A ladder of bounds on the lowest ¹A₁′, ³E′ and ¹E′ levels of two electrons on three charges 3/4 (equilateral triangle, R = 2 bohr)

Two electrons move in the continuum around fixed point charges: X(1), X(2) and X(3) form an equilateral triangle of side R, where R = 2. In atomic units Ĥ = h₁ + h₂ + 1/r₁₂, with h = −∇²/2 − (3/4)/r_X(1) − (3/4)/r_X(2) − (3/4)/r_X(3). Energies omit the Coulomb energy among the centres, 3·(9/16)/2 ≈ 0.844. The point group is D3h, with X(1) at (1.15, 0, 0), X(2) at (−0.58, 1.00, 0) and X(3) at (−0.58, −1.00, 0). In each of the sectors ¹A₁′ (totally symmetric), ³E′ (transforming like x) and ¹E′, the levels are E₀ ≤ E₁ ≤ …, with each multiplet counted once. Enclose E₀.

Bounds are rounded outwards (lower ones and ρ down, upper ones up). Percentage gaps come from the printed numbers.

The simplest bound unites the centres. With the hydrogen-like g_A = −∇²/2 − 2.25/r_A, h = (1/3)g_X(1) + (1/3)g_X(2) + (1/3)g_X(3), so dropping the repulsion and filling each g's shells gives at least −5.0625 for singlets (1s²) and −3.1640625 for triplets (1s 2s). The states of h below −0.119 are counted by the eigenvalues above 1 of its Birman–Schwinger kernel. Expanding that in 1518 Sturmians, with a bound on the rest, shows that eigenvalue number 31 is at most 0.942, so there are only 30: 7×a₁′ + 6×e′ + 4×a₂″ + 3×e″ + a₂′. Gaussian orbitals |i⟩ approximate those, and 2×e′ + e″ + 2×a₁′ + a₂″ more allow for correlation. Bounds on their residuals prove h ≥ Σ eᵢ|i⟩⟨i| − 0.119(1 − P), where P projects on all 39. These are the main ones used below, with their radius about the centre of charge and their e:

orbital | √⟨r²⟩ | e
1a₁′ | 1.62 | −1.1477
1e′ | 2.48 | −0.6467
2a₁′ | 4.37 | −0.4124
2e′ | 4.9 | −0.2987
3e′ | 5.9 | −0.2743
3a₁′ | 5.2 | −0.2720
4a₁′ | 8.5 | −0.2097
4e′ | 9.8 | −0.1654

¹A₁′ has 9·10/2 (a₁′⊗a₁′) + 8·9/2 (e′⊗e′) + 5·6/2 (a₂″⊗a₂″) + 4·5/2 (e″⊗e″) + 1·2/2 (a₂′⊗a₂′) = 107 configurations. ³E′ has 9·8 (a₁′⊗e′) + 8·7/2 (e′⊗e′) + 8·1 (e′⊗a₂′) + 5·4 (a₂″⊗e″) + 4·3/2 (e″⊗e″) = 134 configurations. ¹E′ has 9·8 (a₁′⊗e′) + 8·9/2 (e′⊗e′) + 8·1 (e′⊗a₂′) + 5·4 (a₂″⊗e″) + 4·5/2 (e″⊗e″) = 146 configurations. Without repulsion a configuration has its bare energy, the sum of its e. A state with an electron outside P is only known to lie above −1.1477 − 0.119 = −1.2667, a ceiling on every bound from these orbitals. Bazley's projection restores part of the repulsion: by Cauchy–Schwarz, 1/r₁₂ is at least the operator that is (Q r₁₂ Q)⁻¹ on a set Q of configurations and 0 elsewhere, so that replacement lowers every level.

Alone in Q, a configuration is lifted by 1/⟨r₁₂⟩, which is less than its true ⟨1/r₁₂⟩, while the others stay at their bare energies. The lowest few are:

sector | configuration | bare | ⟨r₁₂⟩ | bare + 1/⟨r₁₂⟩ | ⟨1/r₁₂⟩
¹A₁′ | (1a₁′)² | −1.1477 − 1.1477 = −2.2954 | 2.094 | −1.82 | 0.620
¹A₁′ | 1a₁′ 2a₁′ | −1.1477 − 0.4124 = −1.5601 | 4.299 | −1.33 | 0.320
¹A₁′ | 1a₁′ 3a₁′ | −1.1477 − 0.2720 = −1.4197 | 5.063 | −1.22 | 0.240
¹A₁′ | 1a₁′ 4a₁′ | −1.1477 − 0.2097 = −1.3574 | 8.166 | −1.23 | 0.169
³E′ | 1a₁′ 1e′ | −1.1477 − 0.6467 = −1.7944 | 3.065 | −1.47 | 0.378
³E′ | 1a₁′ 2e′ | −1.1477 − 0.2987 = −1.4464 | 4.811 | −1.24 | 0.250
³E′ | 1a₁′ 3e′ | −1.1477 − 0.2743 = −1.4220 | 5.770 | −1.25 | 0.210
³E′ | 1a₁′ 4e′ | −1.1477 − 0.1654 = −1.3131 | 9.251 | −1.21 | 0.140
¹E′ | 1a₁′ 1e′ | −1.1477 − 0.6467 = −1.7944 | 2.358 | −1.37 | 0.570
¹E′ | 1a₁′ 2e′ | −1.1477 − 0.2987 = −1.4464 | 4.784 | −1.24 | 0.269
¹E′ | 1a₁′ 3e′ | −1.1477 − 0.2743 = −1.4220 | 5.734 | −1.25 | 0.232
¹E′ | 1a₁′ 4e′ | −1.1477 − 0.1654 = −1.3131 | 9.242 | −1.20 | 0.147

With Q made of all configurations of the lowest orbitals (14 s in all), each sector's first two levels are bounded as follows:

orbitals | size of Q in ¹A₁′ | E₀ ≥ | E₁ ≥ | size of Q in ³E′ | E₀ ≥ | E₁ ≥ | size of Q in ¹E′ | E₀ ≥ | E₁ ≥
1 | 1 | −1.8179 | −1.5601 | 0 | −1.7944 | −1.4464 | 0 | −1.7944 | −1.4464
3 | 2 | −1.8063 | −1.5601 | 1 | −1.4682 | −1.4464 | 2 | −1.4464 | −1.4220
4 | 3 | −1.8043 | −1.5601 | 1 | −1.4682 | −1.4464 | 2 | −1.4464 | −1.4220
5 | 5 | −1.7972 | −1.4197 | 2 | −1.4637 | −1.4464 | 3 | −1.4464 | −1.4220
9 | 8 | −1.7965 | −1.4197 | 6 | −1.4621 | −1.4220 | 9 | −1.4220 | −1.3679
13 | 16 | −1.7942 | −1.3574 | 14 | −1.4601 | −1.3131 | 18 | −1.3717 | −1.3131
18 | 30 | −1.7923 | −1.3134 | 32 | −1.4589 | −1.3051 | 37 | −1.3709 | −1.3051
30 | 66 | −1.7907 | −1.3129 | 78 | −1.4579 | ceiling | 87 | −1.3701 | ceiling
36 | 85 | −1.7839 | −1.3111 | 114 | −1.4529 | ceiling | 126 | −1.3620 | ceiling
39 | 107 | −1.7713 | −1.3075 | 134 | −1.4485 | ceiling | 146 | −1.3604 | ceiling

For a normalized ψ of K symmetrized correlated Gaussians, λ = ⟨Ĥ⟩ is an upper bound and r = (Ĥ − λ)ψ is the residual. If λ < ρ ≤ E₁, then (Ĥ − E₀)(Ĥ − ρ) ≥ 0, which gives Temple's E₀ ≥ λ − ‖r‖²/(ρ − λ). Even with half its kinetic energy, h is certified to stay above −1.51. So with T the electrons' kinetic energy and any s > 0, Ĥ + c ≥ (T + s)/2 for c = 3.02 + s/2. Dividing the product by Ĥ + c discounts the residual's short wavelengths, and gives the weighted bound E₀ ≥ λ − μ(ρ + c)/(ρ − λ) for a certified μ ≥ 2⟨r|(T + s)⁻¹|r⟩. Both norms are rounded up far enough to cover the rounding of λ.

¹A₁′ has ρ = −1.308, s = 0.5 and c = 3.27:

K | λ | ‖r‖² | μ | Temple's bound | weighted bound | seconds
2 | −1.737 | 0.346 | 0.0490 | −2.544 | −1.962 | 0.08
4 | −1.7518 | 0.195 | 0.0113 | −2.192 | −1.8018 | 0.2
8 | −1.75569 | 0.0953 | 0.00192 | −1.969 | −1.76411 | 0.4
16 | −1.75631 | 0.0459 | 0.000294 | −1.859 | −1.75760 | 0.8
32 | −1.756416 | 0.0162 | 3.20×10⁻⁵ | −1.7926 | −1.756557 | 2.3
64 | −1.75642675 | 0.00530 | 2.17×10⁻⁶ | −1.7683 | −1.75643625 | 8.4
128 | −1.756427442 | 0.00275 | 2.09×10⁻⁷ | −1.76256 | −1.756428357 | 30

In the last row ρ − λ = 0.448427442, so the weighted bound subtracts 2.09×10⁻⁷·1.962/0.448427442 ≤ 0.000000915.

³E′ has ρ = −1.267, s = 0.5 and c = 3.27:

K | λ | ‖r‖² | μ | Temple's bound | weighted bound | seconds
4 | −1.433 | 0.185 | 0.0211 | −2.55 | −1.688 | 0.1
8 | −1.4417 | 0.149 | 0.00649 | −2.295 | −1.5162 | 0.3
16 | −1.4441 | 0.0733 | 0.00127 | −1.858 | −1.4585 | 0.7
32 | −1.44462 | 0.0291 | 0.000175 | −1.609 | −1.44660 | 2.0
64 | −1.444687 | 0.0114 | 2.24×10⁻⁵ | −1.5089 | −1.444940 | 6.7
128 | −1.4446950 | 0.00526 | 2.93×10⁻⁶ | −1.4743 | −1.4447281 | 28
256 | −1.44469596 | 0.00246 | 5.09×10⁻⁷ | −1.4586 | −1.44470170 | 100

In the last row ρ − λ = 0.17769596, so the weighted bound subtracts 5.09×10⁻⁷·2.003/0.17769596 ≤ 0.00000574.

¹E′ has ρ = −1.267, s = 0.5 and c = 3.27:

K | λ | ‖r‖² | μ | Temple's bound | weighted bound | seconds
4 | −1.335 | 0.227 | 0.0353 | −4.68 | −2.375 | 0.1
8 | −1.346 | 0.146 | 0.0104 | −3.20 | −1.610 | 0.3
16 | −1.3506 | 0.0804 | 0.00221 | −2.313 | −1.4036 | 0.7
32 | −1.35139 | 0.0380 | 0.000406 | −1.802 | −1.36103 | 2.3
64 | −1.35153 | 0.0184 | 5.09×10⁻⁵ | −1.570 | −1.35274 | 8.8
128 | −1.351552 | 0.00717 | 8.54×10⁻⁶ | −1.4364 | −1.351755 | 26
256 | −1.3515552 | 0.00298 | 1.29×10⁻⁶ | −1.3868 | −1.3515858 | 97

In the last row ρ − λ = 0.0845552, so the weighted bound subtracts 1.29×10⁻⁶·2.003/0.0845552 ≤ 0.0000306.

Here are the lower bounds together. In brackets is each one's gap to the best upper bound, relative to the ionization energy (the ion's ground energy, from a separate trial function, less this level's upper bound: −1.148 + 1.756 = 0.608 for ¹A₁′, −1.148 + 1.444 = 0.296 for ³E′, −1.148 + 1.351 = 0.203 for ¹E′).

method | ¹A₁′ | ³E′ | ¹E′
united centres | −5.063 (544%) | −3.165 (581%) | −5.063 (1828%)
bare | −2.2954 (89%) | −1.7944 (118%) | −1.7944 (218%)
Bazley, one configuration | −1.8179 (10%) | −1.4682 (7.9%) | −1.4464 (47%)
Bazley, 39 orbitals | −1.7713 (2.4%) | −1.4485 (1.3%) | −1.3604 (4.4%)
Temple | −1.76256 (1.0%) | −1.4586 (4.7%) | −1.3868 (17%)
weighted | −1.756428357 (0.00015%) | −1.44470170 (0.0019%) | −1.3515858 (0.015%)
E₀ ∈ | [−1.756428357, −1.756427442] | [−1.44470170, −1.44469596] | [−1.3515858, −1.3515552]

³E′ − ¹A₁′ is in [0.311725742, 0.311732397], and the first row whose bound on ³E′ proves that order is "Bazley, one configuration". ¹E′ − ¹A₁′ is in [0.404841642, 0.404873157], and the first row whose bound on ¹E′ proves that order is "Bazley, one configuration". Adding at most 0.844 for the centres puts ¹A₁′ below −0.912, at least 0.349 below separated centres with one 1s electron on a charge 3/4 and one 1s electron on another charge 3/4 (−9/32 − 9/32 = −0.5625), which is not the only way to break up. Adding at most 0.844 for the centres puts ³E′ below −0.600, at least 0.037 below separated centres with one 1s electron on a charge 3/4 and one 1s electron on another charge 3/4. The lowest triplet is ³E′, as the same methods give ³A₂″ ≥ −1.3507, ³A₁′ ≥ −1.3278 and at least −1.2667 in every other sector. The last trial functions have these means, which are not bounds (Σ runs over the electrons, and equivalent centres are averaged):

state | kinetic energy | r₁₂ | 1/r₁₂ | Σ1/r_X(1)
¹A₁′ | 0.784 | 2.64 | 0.469 | 1.338
³E′ | 0.870 | 3.63 | 0.320 | 1.171
¹E′ | 0.718 | 4.07 | 0.318 | 1.061